Moment bounds for a linear trimer of e_g ions with nine electrons

The cluster has six orbitals and nine electrons, with model parameters in eV:
- ions A, B and C: orbitals z² and x²−y² at ε = 0, with x²−y² raised by 0.5; U = 3, J = 0.7
Each atom has Σ εᵢnᵢ + U Σ nᵢ↑nᵢ↓, plus Kanamori's (U − 5J/2)nᵢnⱼ − 2J Sᵢ·Sⱼ + J(c†ᵢ↑c†ᵢ↓cⱼ↓cⱼ↑ + h.c.) for each pair of its orbitals. The hopping −t Σσ (c†ᵢσ cⱼσ + h.c.) has t = 1 for A(z²)–B(z²) and B(z²)–C(z²).

E(S) is this finite model's lowest energy with total spin S, measured from 18 eV, the rounded minimum without hopping. Do high-degree operators on single atoms or bilinears between atoms give the better lower bound?

Bounds are rounded outwards (lower ones down, upper ones up). Gaps and percentages come from the printed numbers.

Writing n(s) for n electrons with spin s, the interacting atoms have these lowest energies at and near their fillings:
- A, B and C: 2(0) at 2.640; 2(1) at 1.4; 3(1/2) at 6; 4(0) at 12

Without hopping, a lowest state has 3(1/2) on A, 3(1/2) on B and 3(1/2) on C, at 6 + 6 + 6. With it, numerical eigenvectors give E(1/2) ≤ −0.6484 and E(3/2) ≤ −0.5340. For certified lower bounds we minimize ⟨H⟩ over symmetric moments that make ⟨X†Y⟩ positive semidefinite for X and Y in one list for the whole cluster, in a state annihilated by Σnᵢ − 9, by the total Sᶻ − S and S⁺, and by operators that lead to an impossible sector. The list always has 1, c, c† and the bilinears within each atom.

One route adds the bilinears between atoms, which gives the D, Q and G conditions. The other makes each interacting atom's density matrix positive, and adds the spin-½ parts of its cubic operators c†cc and quintic ones c†c†ccc, with adjoints, in which just one orbital, a hopping one, appears an odd number of times. For example, with A's orbitals numbered in order, the commutator of c₁↑ with that atom's energy is 3n₁↓c₁↑ + 0.9n₂↑c₁↑ + 1.6n₂↓c₁↑ − 0.7S⁻₂c₁↓ + 0.7c†₁↓c₂↓c₂↑. Spin dressing adds Sᶻc↑ + S⁻c↓, with an ion's spin and another atom's hopping electron.

constraints | moments for each S | seconds | E(1/2) ≥ | E(3/2) ≥ | gap/|E(1/2)|
atomic density matrices | 78, 78 | 0.2 | −1.829 | −0.915 | 182%
those + cubic | 154, 154 | 0.2 | −0.842 | −0.5342 | 30%
those + cubic + quintic | 326, 326 | 0.8 | −0.815 | −0.5341 | 26%
DQG | 126, 126 | 0.3 | −0.6846 | −0.5341 | 5.6%
DQG + atomic density matrices | 136, 136 | 0.7 | −0.6846 | −0.5341 | 5.6%
both routes | 360, 360 | 1.3 | −0.6752 | −0.5341 | 4.1%
both + spin dressing | 474, 474 | 1.7 | −0.6648 | −0.5341 | 2.5%

For the doublet, which hopping takes down to −0.648 eV, the atomic route leaves 4.6 times the gap that DQG does. The trial states put the quartet 114.4 meV above the doublet, and the table proves at least 114.3 meV. These are some uncertified optimal moments for S = 1/2, each rounded on its own, where a hop is Σσ (c†c + h.c.).

mean of | first row | with cubic | DQG | last row | trial state, symmetrized
electrons in A(z²) | 1.500 | 1.557 | 1.439 | 1.454 | 1.448
electrons in A(x²−y²) | 1.500 | 1.329 | 1.510 | 1.492 | 1.498
electrons in B(z²) | 1.000 | 1.231 | 1.150 | 1.137 | 1.116
electrons in B(x²−y²) | 2.000 | 1.997 | 1.952 | 1.970 | 1.992
spin squared on A | 0.750 | 0.880 | 0.807 | 0.807 | 0.802
spin squared on B | 0.750 | 0.527 | 0.511 | 0.508 | 0.493
hop A(z²)–B(z²) | 1.414 | 1.063 | 1.193 | 1.193 | 1.217
spin product of A and B | −0.375 | −0.251 | −0.232 | −0.230 | −0.236

Scaling every hopping changes the comparison as follows, leaving out S = 3/2 (within 1 meV throughout) and rows with a trial energy above −0.005 eV.

S | factor | E(S) ≤ | with cubic | gap | DQG | gap
1/2 | 2 | −3.2444 | −3.360 | 3.6% | −3.2568 | 0.38%
1/2 | 4 | −8.7500 | −8.8412 | 1.0% | −8.7541 | 0.047%